Stark shift of 5-methylfuran-2-carbaldehyde at 5 kV/cm

Treat 5-methylfuran-2-carbaldehyde (SMILES Cc1ccc(C=O)o1), with the dihedral O–C–C–O near 180°, as a rigid rotor with principal axes a, b and c, ignoring nuclear spin and any torsion or inversion (whose tunnelling can average away a component of a real dipole). Its calculated dipole (B3LYP/def2-SVPD) is 4.59 D along the a axis and 0.05 D along the b axis. With no angular momentum about the field, a state is a function of the field's direction n = (x, y, z) in the frame (a, b, c). In GHz, with its rounded rotational constants, a coupling of 0.5034 per D·kV/cm and L = −i n×∇ on the unit sphere,

H = 6.31 L_x² + 1.31 L_y² + 1.09 L_z² − 11.6x − 0.1y.

Bound its lowest eigenvalue E, and how well 5 kV/cm orients the dipole. All claims are about this model, not about experiment.

Bounds, including derived ones and any figure marked "at least", are rounded outwards (lower ones down, upper ones up), and the field term's minimum is rounded down. Gaps and percentages come from the printed bounds.

The field term alone gives E ≥ −11.6005. To use the kinetic energy, take Barta's bound E ≥ min Hψ/ψ with ψ = exp(k·n). The linear part of this local energy is (2.4k_x − 11.6)x + (7.4k_y − 0.1)y, when k_z = 0, and the rest is −6.31(n×k)_x² − 1.31(n×k)_y² − 1.09(n×k)_z². Cancelling the linear part, with k ≈ (4.83, 0.0135, 0), proves E ≥ −30.7, worse than before. The better choice k = (1.86, 0, 0) has

Hψ/ψ ≈ −7.136x − 0.1y − 3.771y² − 4.5321z².

Add 4.533(x² + y² + z² − 1), which is zero, and complete the squares:

4.533(x − 0.7871)² + 0.762(y − 0.06561)² + 0.000924z² − 7.3447.

Done in exact fractions, this gives E ≥ −7.345.

From above, k = (2.2, 0, 0) has |⟨n⟩| = coth 2|k| − 1/(2|k|) = 0.773029, with |k| = 2.20000, and energy (0.773029/2.20000)(1.2·2.2² + 3.7·0² − 11.6·2.2 − 0.1·0). Hence E ≤ −6.926.

For a convergent ladder, keep the spherical harmonics up to J, and within the rest replace the field term by its minimum, about −11.6005. That lowers H and leaves only shell J + 1 coupled; higher shells lie above 1.09(J + 2)(J + 3) − 11.6005. At J = 0 the coupled levels solve E = −11.6²/[3(−9.20 − E)] − 0.1²/[3(−4.20 − E)], the rest of shell 1 lies at −3.98, and the bound is the least of all these.

J | lower | Ritz (upper) | gap/|E| | time
0 | −13 | 0 | 187% | 4 ms
1 | −9.5 | −5.6 | 56% | 4 ms
2 | −7.17 | −6.78 | 5.6% | 4 ms
3 | −6.952 | −6.935 | 0.24% | 5 ms
4 | −6.94572 | −6.94535 | 0.0053% | 6 ms
5 | −6.9456225 | −6.9456176 | 7.1×10⁻⁵% | 7 ms
6 | −6.9456215 | −6.9456214 | 1.4×10⁻⁶% | 8 ms

So the exponentials miss E by 5.8% from below and 0.28% from above, and the ladder passes them at J = 2 and J = 3. Second-order perturbation theory, −(11.6²/2.4 + 0.1²/7.4)/3 = −18.7, is too low by at least 11. Harmonic libration about the field, with quanta 5.029 and 5.514, gives half their sum less 11.6005, or −6.329, too high by at least 0.61. Taken alone, the dipole along a gives [−6.9455, −6.9454] and the dipole along b gives [−0.00045044, −0.00045043]; their sum is too low by at least 0.00022.

E is concave in the field, and its slope against the relative field is −√(11.6² + 0.1²)⟨cos⟩, for the angle between dipole and field. At 4.95 and 5.05 kV/cm it is at least −6.8562 and −7.03519, against at most −6.94562 midway. So (−6.8562 + 6.94562)/0.01 ≤ √(11.6² + 0.1²)⟨cos⟩ ≤ (−6.94562 + 7.03519)/0.01, and for 5-methylfuran-2-carbaldehyde ⟨cos⟩ lies in [0.7708, 0.7722]. The last Ritz state has ⟨n⟩ = (0.771, 0.003, 0), uncertified, for a dipole along (1, 0.009, 0). The next eigenvalue of this H, 2.4 above E without a field, lies in [2.181134, 2.181138] by the last row's matrices, which is 9.12675 to 9.12676 above it.

Gaps and ratios use the printed bounds unless stated. Intermediate decimals and uncertified values are each rounded from full precision. The comparisons with E use the table's best bounds, which are tighter than the worked exponentials'.